Bounds on the magnetization curve of the spin-1/2 Heisenberg antiferromagnet on the J₁–J₂–J₃ simple cubic lattice, J = (1, 1/3, 1)

Spins 1/2 sit on the infinite J₁–J₂–J₃ simple cubic lattice. Its 3D cell has one site (A), and A(1,0,0) is A shifted by (1,0,0) cells. Each cell's 13 bonds form three symmetry classes:
class 1, J₁ = 1: A–A(1,0,0), A–A(0,1,0), A–A(0,0,1) (first neighbours, making a connected net)
class 2, J₂ = 1/3: A–A(1,1,0), A–A(1,−1,0), A–A(1,0,1), A–A(1,0,−1), A–A(0,1,1), A–A(0,1,−1) (second neighbours, making separate nets)
class 3, J₃ = 1: A–A(1,1,1), A–A(1,1,−1), A–A(1,−1,1), A–A(1,−1,−1) (third neighbours, making separate nets)
H = Σ J Sᵢ·Sⱼ − h Σ Sᶻᵢ counts each bond once, with ħ = 1. Bound the ground-state energy per site e at every h ≥ 0, and the field h* at which all spins become polarized.

Decimal bounds and ranges are rounded outwards (lower ends down, upper ends up). Gaps come from the rounded bounds.

Let c₁, c₂, c₃ be the mean of ⟨S·S⟩ over each class, and m that of ⟨Sᶻ⟩. Then e = 3c₁ + 2c₂ + 4c₃ − hm. A piece with total spin T has Tᶻ ≤ T, so any rising line under its levels, plotted against T, is an operator inequality in Tᶻ. Averaged over the piece's symmetry copies, it holds for these means in any state. S₁, S₂, … are a piece's spins as listed, and a sum of spins shares its letter with its quantum number.

The bond A–A(1,0,0) has levels −3/4, 1/4 at T = 0, 1, so c₁ ≥ max[−3/4, 2m − 3/4].
The bond A–A(1,1,0) likewise gives c₂ ≥ max[−3/4, 2m − 3/4].
The bond A–A(1,1,1) likewise gives c₃ ≥ max[−3/4, 2m − 3/4].
(a) On the complete multipartite graph of 1 + 1 + 2 + 2 sites {A, A(0,1,0), A(1,0,0), A(−1,0,0), A(0,1,1), A(0,1,−1)}, K = S₃+S₄, L = S₅+S₆ and T = S₁+S₂+K+L give S₁·S₂ + S₁·K + S₁·L + S₂·K + S₂·L + K·L = (1/2)T(T+1) − (1/2)L(L+1) − (1/2)K(K+1) − 3/4. Its lowest level for each T is −11/4, −7/4, 1/4, 13/4 at T = 0, 1, 2, 3, and Tᶻ averages to 6m. So
  5c₁ + 4c₂ + 4c₃ ≥ max[−11/4, 6m − 11/4, 12m − 15/4, 18m − 23/4].
(b) On the eight-arm star {A, A(1,1,1), A(1,1,−1), A(1,−1,1), A(1,−1,−1), A(−1,1,1), A(−1,1,−1), A(−1,−1,1), A(−1,−1,−1)}, K = S₂+…+S₉ and T = S₁+K give S₁·K = (1/2)T(T+1) − (1/2)K(K+1) − 3/8. Its lowest level for each T is −1, −3/2, −2, −5/2, 2 at T = 1/2, 3/2, 5/2, 7/2, 9/2, and Tᶻ averages to 9m. So
  8c₃ ≥ max[−5/2, (81/2)m − 73/4].

Minimizing e under these, with c₁ ≤ 1/4, c₂ ≤ 1/4, c₃ ≤ 1/4 and |m| ≤ 1/2, gives a broken line:
h | optimal c₁, c₂, c₃ | optimal m | e ≥
0 to 18/5 | −1/2, 1/4, −5/16 | 0 | −9/4
18/5 to 36/5 | −3/10, 1/4, −5/16 | 1/6 | −33/20 − (1/6)h
36/5 to 52/5 | −7/40, 1/4, −5/16 | 7/32 | −51/40 − (7/32)h
52/5 to 14 | −1/12, 1/4, −1/12 | 1/3 | −1/12 − (1/3)h
above 14 | 1/4, 1/4, 1/4 | 1/2 | 9/4 − (1/2)h
As e is concave in h, and its slope is at least −1/2, only the corners need proof, each by a positive combination of the inequalities:
  h = 0: e = (2/5)(−c₂) + (3/5)(5c₁ + 4c₂ + 4c₃) + (8/5)c₃ ≥ −1/10 − 33/20 − 1/2 = −9/4
  h = 18/5: e = (2/5)(−c₂) + (3/5)(5c₁ + 4c₂ + 4c₃ − 6m) + (8/5)c₃ ≥ −1/10 − 33/20 − 1/2 = −9/4
  h = 36/5: e = (2/5)(−c₂) + (3/5)(5c₁ + 4c₂ + 4c₃ − 12m) + (8/5)c₃ ≥ −1/10 − 9/4 − 1/2 = −57/20
  h = 52/5: e = (2/5)(−c₂) + (8/5)(c₃ − 2m) + (3/5)(5c₁ + 4c₂ + 4c₃ − 12m) ≥ −1/10 − 6/5 − 9/4 = −71/20
  h = 14: e = (1/2)(c₁ − 2m) + 2(c₃ − 2m) + (1/2)(5c₁ + 4c₂ + 4c₃ − 18m) ≥ −3/8 − 3/2 − 23/8 = −19/4

Trial states give upper bounds. In the cone state the spins have an azimuth advancing by 180°, 180° and 180° per cell along the axes, and one polar angle θ. So e ≤ −(5/4) sin²θ + (9/4) cos²θ − (1/2)h cos θ, which is least at cos θ = (1/14)h, up to 1.
State 1 has all spins up: c₁ = 1/4, c₂ = 1/4, c₃ = 1/4 and m = 1/2, so e ≤ 9/4 − (1/2)h.

The pieces are added one at a time below. Gaps are relative to 1.250, the size of the trial energy at h = 0. The last column is what the inequalities allow once e is at most the trial energy, before that is rounded.
h | e ≥ from bonds | with (a) | with (b) | e ≤ | gap | m over its saturated value
0 | −6.750 | −2.950 | −2.250 | −1.250 (cone) | 80% | ≤ 0.45
2 | −6.750 | −2.950 | −2.250 | −1.321 (cone) | 74% | ≤ 0.54
4 | −6.750 | −2.950 | −2.317 | −1.535 (cone) | 63% | ≤ 0.63
6 | −6.750 | −2.950 | −2.650 | −1.892 (cone) | 61% | ≤ 0.72
8 | −6.750 | −3.150 | −3.025 | −2.392 (cone) | 51% | 0.06 to 0.79
10 | −6.750 | −3.484 | −3.463 | −3.035 (cone) | 34% | 0.24 to 0.86
12 | −6.750 | −4.084 | −4.084 | −3.821 (cone) | 21% | 0.40 to 0.93

Above h = 14 the lower bound equals the polarized state's energy, so h* ≤ 14. The cone is lower than that state up to h = 14. So h* = 14 exactly.